Is there a gap in a qubit chain with the moves 010 ↔ 011 and 110 ↔ 111?

Each site of an infinite chain has the states |0⟩, |1⟩, and H = Σhᵢ, where hᵢ acts on 3 consecutive sites as P₁ + P₂ + P₃, with orthogonal projectors on
P₁: 2|010⟩ − |011⟩
P₂: 2|110⟩ − |111⟩
P₃: the span of |001⟩, |100⟩, |101⟩
Bound Δ, the infimum of the positive spectrum over all finite defects and domain walls between zero-energy states.

All bounds are rounded outwards (lower ones down, upper ones up). The percentage width comes from the printed bounds, as does the percentage after “at least”, which is rounded down.

Up to period 3, the repeating pattern on which no term acts is 0.

Upper bounds. H maps a finite defect in such patterns only to other shapes and positions of it, and any positive level among these is at least Δ. A search of hundreds of defects for low levels gave this example:
- …000 11001011 000… reaches more than 1000 shapes. Keeping 3, 10, 40, 200, 1000 of them, always adding the narrowest neighbour (widths up to 8, 8, 8, 9, 11), and minimizing ⟨H²⟩/⟨H⟩, which ignores zero modes, gives Δ ≤ 7.07, 4.77, 2.35, 2.35, 2.35.

On 4 sites, h₁+h₂ splits the strings on which it acts into connected classes:
0001 (and 1 more with this spectrum): 1
0010 0011 (and 1 more with this spectrum): [[9,−2], [−2,6]]/5, eigenvalues 1, 2
0100 0101 0110 0111 (and 1 more with this spectrum): [[9,0,−2,0], [0,9,0,−2], [−2,0,5,−2], [0,−2,−2,2]]/5, characteristic polynomial (x − 1)(x − 2)(5x² − 10x + 1), eigenvalues (5 − 2√5)/5, 1, (5 + 2√5)/5, 2
1001: 2

On 5 sites, h₁+h₂+h₃ has these classes:
00001 (and 1 more with this spectrum): 1
00010 00011: [[9,−2], [−2,6]]/5, eigenvalues 1, 2
00100 00101 00110 00111 (and 1 more with this spectrum): [[14,0,−2,0], [0,14,0,−2], [−2,0,10,−2], [0,−2,−2,7]]/5, characteristic polynomial (x − 2)(x − 3)(5x² − 20x + 16), eigenvalues (10 − 2√5)/5, 2, (10 + 2√5)/5, 3
01000 01001 01010 01011 01100 01101 01110 01111 (and 1 more with this spectrum): [[9,0,0,0,−2,0,0,0], [0,14,0,0,0,−2,0,0], [0,0,13,−2,0,0,−2,0], [0,0,−2,10,0,0,0,−2], [−2,0,0,0,10,0,−2,0], [0,−2,0,0,0,10,0,−2], [0,0,−2,0,−2,0,6,−2], [0,0,0,−2,0,−2,−2,3]]/5, eigenvalues 0.207, 1.08, 1.59, 1.84, …
10001: 2
10010 10011: [[14,−2], [−2,11]]/5, eigenvalues 2, 3

A short certificate, checked exactly, is M = 0.4{h₁,h₂} + 0.6{h₂,h₃} + {h₁,h₃} + ΣᵢΣ_P aᵢ(P) Pᵢ ≥ 0, where h = ΣP:
projector | a₁, a₂, a₃ | 1 − Σa
P₁ | 0.8, −0.6, 0.45 | 0.35
P₂ | 0.75, 0.15, −0.25 | 0.35
P₃ | 0.01, 0.6, 0.04 | 0.35
The anticommutators have total weight 1 at each distance up to 2, as in H², and farther terms commute and have products ≥ 0. So the translates of M add up to at most H² − 0.35H, and Δ ≥ 0.35.

Lower bounds. Let εₘ be the least nonzero level of m consecutive terms with open ends. Terms more than 2 apart commute, so their products are ≥ 0, and ‖h‖ ≤ 1. Squaring the block and adding its translates, as Knabe did, then gives Δ ≥ (mεₘ − 2²)/(m − 2). Gosset and Mozgunov's weights j(m + 1 − j) on the terms give (225/196)(ε₈ − 8/15) at m = 8. More flexibly, a semidefinite program makes Σᵢⱼhᵢhⱼ/(m − |i − j|) − γΣhᵢ/m + Y⊗1 − 1⊗Y ≥ 0 on the block, where Y acts on the excited states of m − 1 terms, within each class of strings that they connect. Over all translates Y cancels and only distant products are missing, so H² ≥ γH and Δ ≥ γ.
m | largest matrix | εₘ ≥ | in the class of | Knabe | Gosset–Mozgunov | unknowns in Y | γ | seconds
3 | 8 | 0.2067 | 01000 | none | none | 29 | 0.485 | 0.04
4 | 16 | 0.3085 | 010000 | none | none | 101 | 0.686 | 0.06
5 | 32 | 0.4103 | 0100000 | none | none | 373 | 0.891 | 0.1
6 | 64 | 0.5121 | 01000000 | none | none | 1429 | 1.09 | 1
7 | 128 | 0.6139 | 010000000 | 0.0594 | none | 5589 | 1.30 | 35
8 | 256 | 0.7157 | 0100000000 | 0.2876 | 0.209 | – | not run | 0.1

What mattered at m = 6. Each version of that inequality is limited by a worst block state (uncertified), whose products at distance 0, 1, … add up to about the best γ, in units of its energy. With Y = 0 it has 8, 22, 20, 20, 22, 8% of its energy on successive terms (averaged over degenerate states), whereas Y forces equal shares.
version | % of its energy in the leading parts of h | products by distance | γ
Y = 0 | P₃: 52, P₂: 42, P₁: 6 | 1.000, −0.902, 0.228, 0.160, 0.111, 0.031 | 0.628
no products beyond distance 2 | P₃: 53, P₂: 44, P₁: 3 | 1.000, −0.705, 0.199 | 0.494
full | P₃: 53, P₂: 45, P₁: 2 | 1.000, −0.725, 0.249, 0.198, 0.230, 0.144 | 1.09

So 1.30 ≤ Δ ≤ 2.35, a width of 45% of the upper bound. The level ε₈ ≤ 0.7158, with 7, 15, 14, 14, 14, 14, 15, 7% of its energy on successive terms (averaged over its degenerate states), lies at least 44% below Δ: the ends put it inside the bulk gap.